Bottom of the lowest band, from local energies, in a hexagonal lattice with plane group p6mm

A particle in the infinite continuum has H = −∇² + V, where

V = C₁
C₁ = cos x + cos y + cos(x − y)

The coordinates are the phases bᵢ·r of the cell's reciprocal basis, so ∇² = ∂x² + ∂x∂y + ∂y², with energies in units of ħ²b₁²/2m. Reciprocal vectors G = (h, j) have integer entries, and |G|² = h² + hj + j². Bound the least energy E₀, which is measured from V's mean.

Bounds are rounded outwards (lower ones down, upper ones up). Percentages come from the printed numbers.

Term by term V ≥ −(1×3) = −3, and subdividing the cell proves V ≥ v = −1.51. To improve on E₀ ≥ −1.51, write H = (∇ + ∇S)†·(∇ + ∇S) + ε, with S real and periodic. Here ε = V + ∇²S − |∇S|² is the local energy of exp(−S). The first term is nonnegative and annihilates exp(−S), so min ε ≤ E₀ ≤ max ε (Barta).

Build S from C₁. Each symmetrized wave C below has −∇²C = tC, so its coefficient in ∇Cᵢ·∇Cⱼ is that in CᵢCⱼ times (tᵢ + tⱼ − t)/2.

wave | t | size at most
C₁ | 1 | 3
C₂ = cos(2x − y) + cos(x − 2y) + cos(x + y) | 3 | 3
C₃ = cos 2x + cos 2y + cos(2x − 2y) | 4 | 3

C₁² = 3/2 + C₁ + C₂ + (1/2) C₃, so |∇C₁|² = 3/2 + (1/2) C₁ − (1/2) C₂ − (1/2) C₃

For S = s₁C₁, ε has mean −1.5 s₁², and its terms include C₁ times 1 − s₁ − 0.5 s₁².

The coefficient 1 would make ∇²S cancel V. Tuned for a term-by-term estimate, S = 0.5 C₁ gives
ε = −0.375 + 0.375 C₁ + 0.125 C₂ + 0.125 C₃.
The waves add up to at most 1.8750 in size, so E₀ ≥ −2.250, which is no better than v.

At (π, π/2), ε ≈ −0.750, and subdivision proves −0.751 ≤ ε ≤ 1.51 everywhere.

Since min ε is concave in S, it can be maximized numerically, and then proved by subdivision. The listed waves join S in order of their terms' sizes in the last ε above. The shortfall is measured from the upper end of −0.639217 ≤ E₀ ≤ −0.639216, which Ritz's method and a Schur complement give in 548 fully symmetric functions (the ground state is positive, so it has that symmetry).

waves in S | rounded coefficient of C₁ | E₀ ≥ | relative shortfall | time
C₁ | 0.50 | −0.751 | 17% | 9 ms
+ C₂, C₃ | 0.59 | −0.664 | 3.9% | 41 ms
+ 3 more from the previous row's ε | 0.62 | −0.6445 | 0.83% | 0.2 s
+ 6 more from the previous row's ε | 0.64 | −0.63956 | 0.054% | 1.2 s

Add one wave to C₁ and optimize again. C₃ with a rounded coefficient of 0.017 gives E₀ ≥ −0.688 (removing 56% of the shortfall). C₂ removes little or nothing.

Second-order perturbation theory gives −1²×(3/2)/1 ≈ −1.500, which is provably too low, by about 135% of |E₀|.